The best order of 8 unequal ions in a linear harmonic trap

8 classical particles move on the x axis: 2 of kind A (charge q = 1, trap energy 0.5x² − 0.2x), 2 of kind B (charge q = 2, trap energy x² + 0.2x), 3 of kind C (charge q = 2, trap energy x² − x) and 1 of kind D (charge q = 4, trap energy 2x² − 0.8x). A pair at distance r adds qq′/r. Find the order in the ground state, and enclose its energy E₀.

Bounds, including the cost of other orders, are rounded outwards (lower ones down, upper ones up), and the closest rival's energy down and its slack up. Percentages come from the printed bounds.

In a fixed order each pair energy is convex in x′ − x, so it lies above its tangent at trial positions, a constant force qq′/r². The particles then decouple. With G the net force on one from the others and the linear term, minimizing kx²/2 − Gx, where k = q, gives E ≥ E_trial − Σ (kx − G)²/(2k) for that whole order. Take BBADACCC at −2.96, −1.89, −1.12, −0.17, 0.75, 1.46, 2.37, 3.43. For each later particle, a row gives the distance, the pair energy and the force on that particle.
B₁ | 1.07, 3.73832, 3.4938 | 1.84, 1.08696, 0.5907 | 2.79, 2.86738, 1.0277 | 3.71, 0.53908, 0.1453 | 4.42, 0.90498, 0.2047 | 5.33, 0.75047, 0.1408 | 6.39, 0.62598, 0.098
B₂ | 0.77, 2.5974, 3.3733 | 1.72, 4.65116, 2.7042 | 2.64, 0.75758, 0.287 | 3.35, 1.19403, 0.3564 | 4.26, 0.93897, 0.2204 | 5.32, 0.75188, 0.1413
A₃ | 0.95, 4.21053, 4.4321 | 1.87, 0.53476, 0.286 | 2.58, 0.77519, 0.3005 | 3.49, 0.57307, 0.1642 | 4.55, 0.43956, 0.0966
D₄ | 0.92, 4.34783, 4.7259 | 1.63, 4.90798, 3.011 | 2.54, 3.14961, 1.24 | 3.6, 2.22222, 0.6173
A₅ | 0.71, 2.8169, 3.9675 | 1.62, 1.23457, 0.7621 | 2.68, 0.74627, 0.2785
C₆ | 0.91, 4.3956, 4.8303 | 1.97, 2.03046, 1.0307
C₇ | 1.06, 3.77358, 3.56
particle | G | kx | slack
B₁ | −5.901 | −5.92 | 9.0×10⁻⁵
B₂ | −3.7888 | −3.78 | 1.9×10⁻⁵
A₃ | −1.1154 | −1.12 | 1.1×10⁻⁵
D₄ | −0.6302 | −0.68 | 0.00031
A₅ | 0.6361 | 0.75 | 0.0065
C₆ | 2.9791 | 2.92 | 0.00087
C₇ | 4.7978 | 4.74 | 0.00084
C₈ | 6.8224 | 6.86 | 0.00035
The rows' pair energies sum to 10.51317 + 10.89102 + 6.53311 + 14.62764 + 4.79774 + 6.42606 + 3.77358, and the trap adds 24.79335. The minimum for BBADACCC is therefore in [82.3466, 82.3557].

trial for BBADACCC | lower | upper | gap/E₀
equal spacing 0.9 from −2.95, matched to the equilibrium | 74.2 | 83.0 | 11%
equilibrium rounded to 0.1 | 80.8 | 82.5 | 2.1%
equilibrium rounded to 0.01 | 82.3466 | 82.3557 | 0.011%
equilibrium rounded to 0.001 | 82.355181 | 82.355235 | 6.6×10⁻⁵%

The closest rival, BBAADCCC, taken at −2.983, −1.927, −1.189, −0.635, 0.275, 1.417, 2.347, 3.409, has the unbalanced forces −0.004, 0.004, 0.009, 0.002, −0.012, 0.001, −0.008, 0.006, so it can't go below its energy less its slack, 82.4021 − 0.0001 = 82.402. Certifying all 1680 orders at their equilibria, in interval arithmetic, took 4.1 s. The table has the lowest 14 and the highest two.
rank | order | spacings | E, at least
1 | BBADACCC | 1.07, 0.77, 0.95, 0.92, 0.72, 0.91, 1.06 | 82.355231
2 | BBAADCCC | 1.06, 0.74, 0.55, 0.91, 1.14, 0.93, 1.06 | 82.4021
3 | BABADCCC | 0.86, 0.75, 0.73, 0.93, 1.15, 0.93, 1.06 | 82.534
4 | ABBADCCC | 0.94, 0.96, 0.74, 0.93, 1.15, 0.93, 1.06 | 82.552
5 | BABDACCC | 0.87, 0.76, 1.16, 0.92, 0.72, 0.91, 1.06 | 82.571
6 | ABBDACCC | 0.94, 0.98, 1.17, 0.92, 0.72, 0.91, 1.06 | 82.604
7 | BBADCACC | 1.07, 0.77, 0.95, 1.11, 0.69, 0.74, 1.05 | 82.634
8 | BBDAACCC | 1.09, 1.22, 0.89, 0.53, 0.69, 0.90, 1.05 | 82.665
9 | BBADCCAC | 1.07, 0.77, 0.96, 1.12, 0.88, 0.74, 0.85 | 82.781
10 | BBADCCCA | 1.07, 0.77, 0.96, 1.13, 0.89, 0.95, 0.93 | 82.793
11 | ABABDCCC | 0.93, 0.77, 0.72, 1.13, 1.15, 0.93, 1.07 | 82.813
12 | BAABDCCC | 0.85, 0.58, 0.70, 1.13, 1.15, 0.93, 1.06 | 82.829
13 | BABDCACC | 0.87, 0.77, 1.16, 1.12, 0.69, 0.74, 1.05 | 82.853
14 | BBDACACC | 1.09, 1.22, 0.91, 0.69, 0.68, 0.73, 1.04 | 82.857
1679 | CCCAABBD | 1.00, 0.84, 0.61, 0.47, 0.60, 0.81, 1.19 | 96.13
1680 | CCCAADBB | 1.00, 0.85, 0.62, 0.49, 0.83, 1.10, 1.02 | 96.34
The first equilibrium's energy is at most 82.355232. So 82.355231 ≤ E₀ ≤ 82.355232, and the ground state is BBADACCC. Any other order costs at least 0.046 more, about 0.056% of E₀.